A Jastrow factor for the transverse-field Ising model on an open chain of four sites

Each site has a spin ½ with Pauli matrices X, Y, Z, and a string is a product of these. Enclose the lowest eigenvalue E₀ of
  (a) H = −Z₁Z₂ − Z₂Z₃ − Z₃Z₄ − 3X₁ − 3X₂ − 3X₃ − 3X₄
  (b) H = −4Z₁Z₂ − 4Z₂Z₃ − 4Z₃Z₄ − 4X₁ − 5X₂ − 5X₃ − 4X₄
  (c) H = −Z₁Z₂ − Z₂Z₃ − Z₃Z₄ − 5X₁ − 4X₂ − 4X₃ − 5X₄

Bounds are rounded outwards (lower ones down, upper ones up). Percentages come from the rounded numbers as printed.

(a) Call a bond broken if its ZZ term is positive, and let ψ be the product of a factor x for each broken bond. No off-diagonal element of H is positive, so the least value of Hψ/ψ is a lower bound (Barta). Flipping a spin multiplies ψ by x for each of its bonds that breaks, and by 1/x for each that heals. Divide the size of each ZZ coupling into shares for its first and second site. Then Hψ/ψ is a sum over sites of a field term, the coefficient of X times those factors, and a bond term, the shares of the broken bonds minus those of the others. Each site can be minimized separately. Take
bond | x | shares of its two sites
1–2 | 4/5 | 1/2, 1/2
2–3 | 7/8 | 1/2, 1/2
3–4 | 4/5 | 1/2, 1/2
Each line names a site's bonds, and gives its field term plus its bond term for every pattern, in binary order with 1 for broken (00, 01, 10, 11 for two bonds):
  sites 1 (1–2) and 4 (3–4), x = (4/5), shares (1/2): −12/5 − 1/2, −15/4 + 1/2; least −13/4
  site 2 (1–2, 2–3), x = (4/5, 7/8), shares (1/2, 1/2): −21/10 − 1, −96/35, −105/32, −30/7 + 1; least −23/7
  site 3 (2–3, 3–4), x = (7/8, 4/5), shares (1/2, 1/2): −21/10 − 1, −105/32, −96/35, −30/7 + 1; least −23/7
So E₀ ≥ −13/4 − 23/7 − 23/7 − 13/4 = −183/14 ≥ −13.0715.

For an upper bound, take these blocks side by side (unnormalized, with Z = 1 on ↑):
  6|↑↑⟩ + 5|↑↓⟩ + 5|↓↑⟩ + 6|↓↓⟩ on sites 1 and 2, with ⟨X₁⟩ = ⟨X₂⟩ = 60/61, ⟨Z₂⟩ = 0, ⟨Z₁Z₂⟩ = 11/61
  6|↑↑⟩ + 5|↑↓⟩ + 5|↓↑⟩ + 6|↓↓⟩ on sites 3 and 4, with ⟨X₃⟩ = ⟨X₄⟩ = 60/61, ⟨Z₃⟩ = 0, ⟨Z₃Z₄⟩ = 11/61
A term's mean is the product of its parts' means in the blocks. This gives ⟨H⟩ = −11/61 − 11/61 − 3·(60/61) − 3·(60/61) − 3·(60/61) − 3·(60/61) = −742/61 ≤ −12.1639.

Hence −13.0715 ≤ E₀ ≤ −12.1639, a gap of 7.5% of the trial energy's depth below the spectrum's mean (at 0). Numerically (uncertified) E₀ ≈ −12.2506, so the lower bound has 90% of the slack.

(b) Take
bond | x | shares of its two sites
1–2 | 3/5 | 2, 2
2–3 | 4/5 | 2, 2
3–4 | 3/5 | 2, 2
The site terms are
  sites 1 (1–2) and 4 (3–4), x = (3/5), shares (2): −12/5 − 2, −20/3 + 2; least −14/3
  site 2 (1–2, 2–3), x = (3/5, 4/5), shares (2, 2): −12/5 − 4, −15/4, −20/3, −125/12 + 4; least −20/3
  site 3 (2–3, 3–4), x = (4/5, 3/5), shares (2, 2): −12/5 − 4, −20/3, −15/4, −125/12 + 4; least −20/3
So E₀ ≥ −14/3 − 20/3 − 20/3 − 14/3 = −68/3 ≥ −22.6667.

For an upper bound, start from the state with X₁ = X₂ = X₃ = X₄ = 1. With c = cos θ and s = sin θ, U = exp(iθG/2) has U†PU = cP + i·sPG if P anticommutes with G. Apply U in turn for
  G = Z₃Y₄, c₁ = 12/13, s₁ = 5/13
  G = Z₁Y₂, c₂ = 12/13, s₂ = 5/13
  G = Y₂Z₃, c₃ = 24/25, s₃ = 7/25
Only products of the fixed strings have nonzero means in the starting state, so ⟨Z₁Z₂⟩ = s₂c₃ = 24/65, ⟨Z₂Z₃⟩ = c₂s₃ = 84/325, ⟨Z₃Z₄⟩ = s₁ = 5/13, ⟨X₁⟩ = c₂ = 12/13, ⟨X₂⟩ = c₂c₃ = 288/325, ⟨X₃⟩ = c₁c₃ = 288/325, ⟨X₄⟩ = c₁ = 12/13. This gives ⟨H⟩ = −4·(24/65) − 4·(84/325) − 4·(5/13) − 4·(12/13) − 5·(288/325) − 5·(288/325) − 4·(12/13) = −6596/325 ≤ −20.2953.

Hence −22.6667 ≤ E₀ ≤ −20.2953, a gap of 12% of the trial energy's depth below the spectrum's mean (at 0). Numerically E₀ ≈ −20.6175, so the lower bound has 86% of the slack.

(c) Take
bond | x | shares of its two sites
1–2 | 7/8 | 1/2, 1/2
2–3 | 7/8 | 1/2, 1/2
3–4 | 7/8 | 1/2, 1/2
The site terms are
  sites 1 (1–2) and 4 (3–4), x = (7/8), shares (1/2): −35/8 − 1/2, −40/7 + 1/2; least −73/14
  sites 2 (1–2, 2–3) and 3 (2–3, 3–4), x = (7/8, 7/8), shares (1/2, 1/2): −49/16 − 1, −4, −4, −256/49 + 1; least −207/49
So E₀ ≥ −73/14 − 207/49 − 207/49 − 73/14 = −925/49 ≥ −18.8776.

For an upper bound, take these blocks side by side:
  |↑⟩ + |↓⟩ on site 1, with ⟨X₁⟩ = 1, ⟨Z₁⟩ = 0
  7|↑↑⟩ + 6|↑↓⟩ + 6|↓↑⟩ + 7|↓↓⟩ on sites 2 and 3, with ⟨X₂⟩ = ⟨X₃⟩ = 84/85, ⟨Z₂⟩ = ⟨Z₃⟩ = 0, ⟨Z₂Z₃⟩ = 13/85
  |↑⟩ + |↓⟩ on site 4, with ⟨X₄⟩ = 1, ⟨Z₄⟩ = 0
This gives ⟨H⟩ = −13/85 − 5 − 4·(84/85) − 4·(84/85) − 5 = −307/17 ≤ −18.0588.

Hence −18.8776 ≤ E₀ ≤ −18.0588, a gap of 4.5% of the trial energy's depth below the spectrum's mean (at 0). Numerically E₀ ≈ −18.1737, so the lower bound has 86% of the slack.